H at 1.5 bohr from a hard wall, in a magnetic field of 0.3, m = −1: a two-sided bound from Temple's inequality, and the terms that raise the lower bound

An electron moves at distance r from a nucleus of charge 1 fixed at the origin. A magnetic field of strength 0.3 is parallel to z. In the symmetric gauge, and with spin left out, it adds 0.3²/8 times the squared distance from the axis, and 0.3/2 times the angular momentum about it. A hard wall confines it to z ≥ −1.5. E is the lowest level with angular momentum −1 about the z axis. In atomic units
  H = −∇²/2 + V, with V = −1/r + 9(r² − z²)/800 − 3/20.
The task is to bound E from both sides, without a basis set. Proved bounds are rounded outwards at each step, starting from unrounded values. The window and the final percentages come from the printed energies, and a number after “at most” is rounded up.

The configurations are |z| ≤ r with z ≥ −1.5. The lowest state is unique and has no nodes beyond those that its symmetry forces, so it is χ times a function of r and z, where χ = x − iy. As ∇²χ = 0, ∇²(χf) = χΔf, where Δf = ∇²f + 2∇χ·∇f/χ. Then
  |∇r|² = 1, |∇z|² = 1, ∇r·∇z = z/r, Δr = 4/r, Δz = 0.

Let E₁ be the next level among states of this form, or the start of their continuum if there is none. On these states (H − E)(H − E₁) ≥ 0, as no level lies between. For a trial state with mean ⟨H⟩ < E₁ and variance σ² = ⟨H²⟩ − ⟨H⟩², that gives
  ⟨H⟩ − σ²/(E₁ − ⟨H⟩) ≤ E ≤ ⟨H⟩ (Temple's inequality).
E₁ may be replaced by a proved lower bound that is still above ⟨H⟩, but not by a variational estimate, which is too high. So first bound E₁ from below.

Leaving out the wall can only lower each level. Share the kinetic energy between K = −κ∇²/2 − 1/r and L = −η²∇²/2 + 9(r² − z²)/800 − 3/20, with κ + η² = 1.
Take K first. This is hydrogen-like, with levels −1/(2κn²), and among all states with this angular momentum about the axis there is one with n = 2 below those with n = 3. So its two lowest levels are at least K₀ = −1/(8κ) and K₁ = −1/(18κ).
Now take L. This is an oscillator with frequencies 0.15η across the axis and 0 along it, whose potential is lowest at −0.15. Motion along the axis is free, so the spectrum is continuous from its lowest point. So its two lowest levels are at least L₀ = 0.3η − 0.15 and L₁ = 0.3η − 0.15.
By Weyl's inequality, E₁ is at least K₁ + L₀ and at least K₀ + L₁. Scan η from 0 to 0.95 in steps of 0.05. Some of the results, including the best, are:
  η | K₁ + L₀ | K₀ + L₁
  0 | −0.206 | −0.275
  0.3 | −0.122 | −0.198
  0.6 | −0.057 | −0.166
  0.9 | −0.173 | −0.538
  0.7 | −0.049 | −0.186
The best is η = 0.7, which proves E₁ ≥ −0.049.

So use E₁ ≥ −0.049. Now take ψ = χwP exp(−S), where w = 1.5 + z vanishes on the wall. For any function g,
  H(χg exp(−S)) = χ(Wg + ∇S·∇g − Δg/2) exp(−S), with W = V + ΔS/2 − |∇S|²/2.
The variance is the mean square of Hψ/ψ − ⟨H⟩, the deviation of the local energy. Each round shows how much of it lies in a few regions, but chooses its term by scanning a fixed list of 17 terms for P and 3 for S, with S limited to three terms in all. A constant in a denominator is tried at two values, and the better is used. Terms are ranked by the lower bound that they give, or by ⟨H⟩ if they give none. The best term, one of the next four, the one with the lowest ⟨H⟩ and a few drawn at random are shortlisted and optimized more thoroughly, and the best of them is kept. A large variational calculation, which is no part of the proof, is done first to set the regions and the constants, to measure gains and to judge when to stop.
The tables below are only computed. Those of the shortlists use unrounded values, and leave out near-ties with the best. For each state that is kept, P is optimized again after S is rounded, and ⟨H⟩ and σ² are enclosed by quadrature with rigorous error bounds.

Start with S = 0.8r and P = 1.
Then ⟨H⟩ ≈ −0.047981 and σ² ≤ 0.0191. As ⟨H⟩ is above −0.049, this gives no lower bound yet.

Round 1. Of four regions, which may overlap, those with the most variance are:
  region | probability | share of σ² | mean deviation there
  r < 1.8 | 10% | 43% | 0.14
  r > 5.9 | 9% | 19% | 0.10
  z < −0.079 | 6% | 39% | −0.22
With all the parameters optimized again for each shortlisted term:
  term | its coefficient | ⟨H⟩ | σ² | lower bound
  z²/r in P | 0.078 | −0.0494 | 0.0171 | −39.0
  z in P | −0.013 | −0.0481 | 0.0191 | none
  r² − z² in S | 0.039 | −0.0574 | 0.00423 | −0.563
  1/(30 + r²) in P | −27 | −0.0560 | 0.00794 | −1.18
  1/(10 + r) in P | −9.2 | −0.0548 | 0.0101 | −1.79
Keep r² − z² in S. Rounded, S = 0.54r + 0.04(r² − z²) and P = 1.
Then ⟨H⟩ ≈ −0.057424 and σ² ≤ 0.00429. Temple's correction is at most 0.00429/0.00842 ≤ 0.510, which proves −0.568 ≤ E ≤ −0.05742.

Round 2. Of four regions, which may overlap, those with the most variance are:
  region | probability | share of σ² | mean deviation there
  r < 1.8 | 6% | 26% | 0.01
  r > 5.9 | 15% | 6% | 0.029
  z < −0.079 | 4% | 66% | −0.21
With all the parameters optimized again for each shortlisted term:
  term | its coefficient | ⟨H⟩ | σ² | lower bound
  z in S | 0.19 | −0.0653 | 5.43×10⁻⁴ | −0.099
  1/(3 + r + z) in P | −29 | −0.0638 | 7.12×10⁻⁴ | −0.112
  z² in P | −0.0074 | −0.0582 | 0.00379 | −0.470
  1/(3 + r − z) in P | −1.3 | −0.0617 | 0.00271 | −0.276
Keep z in S. Rounded, S = 0.41r + 0.055(r² − z²) + 0.19z and P = 1.
Then ⟨H⟩ ≈ −0.06527 and σ² ≤ 5.45×10⁻⁴. Temple's correction is at most 5.45×10⁻⁴/0.0162 ≤ 0.0337, which proves −0.0990 ≤ E ≤ −0.0652.

Round 3. Of four regions, which may overlap, those with the most variance are:
  region | probability | share of σ² | mean deviation there
  r < 1.8 | 7% | 56% | −0.022
  r > 5.9 | 8% | 4% | within ±0.0005
  z < −0.079 | 8% | 73% | −0.004
With all the parameters optimized again for each shortlisted term:
  term | its coefficient | ⟨H⟩ | σ² | lower bound
  z/(2 + r) in P | −0.33 | −0.06543 | 3.37×10⁻⁴ | −0.0859
  r²z² in P | no gain (meaning under about 1% of what is left to gain)
  z²/(10 + r) in P | 0.073 | −0.06526 | 5.19×10⁻⁴ | −0.0972
  1/(2 + r) in P | 0.78 | −0.06526 | 4.65×10⁻⁴ | −0.0939
  1/(3 + r + z) in P | 1.9 | −0.06526 | 2.67×10⁻⁴ | −0.0817
  rz in P | 0.022 | −0.06530 | 3.06×10⁻⁴ | −0.0841
  z³ in P | no gain
Keep 1/(3 + r + z) in P, although z/(2 + r) in P gives a lower ⟨H⟩. Rounded, S = 0.38r + 0.056(r² − z²) + 0.16z and P = 1 + 2/(3 + r + z).
Then ⟨H⟩ ≈ −0.06531 and σ² ≤ 2.74×10⁻⁴. Temple's correction is at most 2.74×10⁻⁴/0.0163 ≤ 0.0169, which proves −0.0823 ≤ E ≤ −0.0653.

Round 4. Of four regions, which may overlap, those with the most variance are:
  region | probability | share of σ² | mean deviation there
  r < 1.8 | 8% | 23% | 0.003
  r > 5.9 | 9% | 12% | 0.012
  z < −0.079 | 8% | 63% | 0.013
With all the parameters optimized again for each shortlisted term:
  term | its coefficient | ⟨H⟩ | σ² | lower bound
  r²z in P | −0.00026 | −0.06533 | 2.58×10⁻⁴ | −0.0812
  z/(10 + r) in P | 7.3 | −0.06555 | 9.84×10⁻⁵ | −0.0715
  1/(10 + r²) in P | −2.4 | −0.06540 | 2.34×10⁻⁴ | −0.0797
  1/(10 + r + z) in P | −7.9 | −0.06543 | 2.20×10⁻⁴ | −0.0788
  z in P | 0.29 | −0.06556 | 1.03×10⁻⁴ | −0.0718
  z²/(2 + r) in P | −0.11 | −0.06551 | 1.40×10⁻⁴ | −0.0740
Keep z/(10 + r) in P, although z in P gives a lower ⟨H⟩. Rounded, S = 0.3r + 0.061(r² − z²) + 0.37z and P = 1 + 6.6/(3 + r + z) + 7.4z/(10 + r).
Then ⟨H⟩ ≈ −0.065543 and σ² ≤ 9.96×10⁻⁵. Temple's correction is at most 9.96×10⁻⁵/0.0165 ≤ 0.00604, which proves −0.07159 ≤ E ≤ −0.06554.

Round 5. Of four regions, which may overlap, those with the most variance are:
  region | probability | share of σ² | mean deviation there
  r < 1.8 | 8% | 39% | −0.005
  r > 5.9 | 8% | 10% | −0.004
  z < −0.079 | 8% | 45% | 0.009
With all the parameters optimized again for each shortlisted term:
  term | its coefficient | ⟨H⟩ | σ² | lower bound
  z²/r in P | −0.015 | −0.06556 | 9.67×10⁻⁵ | −0.0714
  1/(10 + r + z) in P | −200 | −0.06558 | 7.73×10⁻⁵ | −0.0702
  1/(10 + r) in P | −250 | −0.06557 | 8.02×10⁻⁵ | −0.0704
  z/(2 + r) in P | 2.6 | −0.06555 | 7.58×10⁻⁵ | −0.0701
  z in P | 0.16 | −0.06557 | 9.33×10⁻⁵ | −0.0712
Keep z/(2 + r) in P, although 1/(10 + r + z) in P gives a lower ⟨H⟩. Rounded, S = 0.25r + 0.063(r² − z²) + 0.4z and P = 1 + 17/(3 + r + z) + 10.3z/(10 + r) + 2.6z/(2 + r).
Then ⟨H⟩ ≈ −0.065548 and σ² ≤ 7.70×10⁻⁵. Temple's correction is at most 7.70×10⁻⁵/0.0165 ≤ 0.00467, which proves −0.07022 ≤ E ≤ −0.06554.
Only five rounds were planned, so stop here.

The window is 0.0047 wide. The large variational calculation gives E ≈ −0.06562 and E₁ ≤ 0.063 (computed). So 98% of the window lies below E, and a better bound on E₁ could cut Temple's correction by at most 88%.